Counting the vibrational levels of ⁹Be–⁴He

Let ρ = r/(4.7 Å) > 0 be the scaled separation in ⁹Be–⁴He, and u = 1/ρ. Without rotation, in cm⁻¹,

H = −B d²/dρ² + V, B = 0.2753, V = −3.03u⁶ − 12.56u⁸ + 8.3u¹⁰ + 2.05u¹².

B belongs to the reduced mass 2.772 daltons. V was fitted to counterpoise-corrected CCSD(T) energies in a diffuse triple-zeta basis from 4.1 to 8.8 Å (rms error 0.8% of the depth), so its coefficients are not the true long-range constants. The rounded numbers define H, whose continuum starts at 0.

Bound the number N of negative eigenvalues, and the scattering length of this model. All claims are about this model, not about experiment.

Bounds on the scattering length, and figures marked "at least" or "at most", are rounded outwards (lower ones down, upper ones up).

The substitution ψ(ρ) = ρφ(u) turns ⟨H⟩/B into ∫(φ′² + qφ²)du, where bound states have φ(0) = 0, and

q = V/(Bu⁴) ≈ −11.01u² − 45.62u⁴ + 30.15u⁶ + 7.446u⁸.

The long tail is now a finite well, since q ≥ 0 beyond u ≈ 1.15809. Bargmann's bound is the integral of u|q| over that well, about 4.949 + 18.344 − 12.193 − 3.231 = 7.869, so N ≤ 7.

The curve Au¹⁰ − Cu⁶ is solvable at zero energy, by u·exp(−√(A/B)u⁴/4) times Laguerre polynomials, and gains a level each time C/√(AB) passes 5, 13, 21, …. It lies under V for A = 5.2 and C = 10.45, as 7.42 − 12.56u² + 3.1u⁴ + 2.05u⁶ ≥ 0. Then C/√(AB) = 8.73, so N ≤ 1.

By Sturm's oscillation theorem, N is the number of nodes of the solution of φ″ = qφ that decays into the repulsive wall; it need not vanish at u = 0. Enclose q between staircases and integrate from a point beyond which q ≥ 0. The higher staircase, started with φ = 0, raises H and can only lose nodes. The lower one, started with φ′ = 0, can only gain them. On 4 steps of 0.29, with the phase 0.29√(−q) of each step in units of π:

u | q at most | phase | nodes so far | q at least | phase | nodes so far
1.16 to 0.87 | 0.5 | – | 0 | −20.1 | 0.41 | 0
0.87 to 0.58 | −7.6 | 0.25 | 0 | −19 | 0.40 | 1
0.58 to 0.29 | −1.2 | 0.10 | 0 | −7.7 | 0.26 | 1
0.29 to 0 | 0 | – | 0 | −1.3 | 0.11 | 1

These staircases give 0 ≤ N ≤ 1. Once the two counts agree, no level crosses zero between the staircases, and the scattering length −4.7φ′(0)/φ(0) Å lies between theirs. Starting from u = 1.7:

steps | N | scattering length (Å) | time
16 | 1 | [6.5, 11.6] | 30 ms
64 | 1 | [7.74, 8.75] | 100 ms
256 | 1 | [8.08, 8.34] | 10 ms
1024 | 1 | [8.177, 8.240] | 40 ms

So ⁹Be–⁴He has exactly 1 vibrational level in this model. Bargmann's integral is 7.87 times that, and the solvable curve is sharp. The semiclassical count, the integer part of ∫√(−q)du/π + 3/8 = 1.285, is right. Gribakin and Flambaum's estimate of the length is 4.09190(1 − tan 0.7847498π) = 7.375 Å, which is too low by at least 0.80 Å. Some other isotopes, with 1024 steps:

pair | B | semiclassical | N | scattering length (Å)
⁹Be–³He | 0.3377 | 1.20 | 1 | [9.968, 10.061]

Gaps and ratios use the printed bounds unless stated. Intermediate decimals and uncertified values are each rounded from full precision.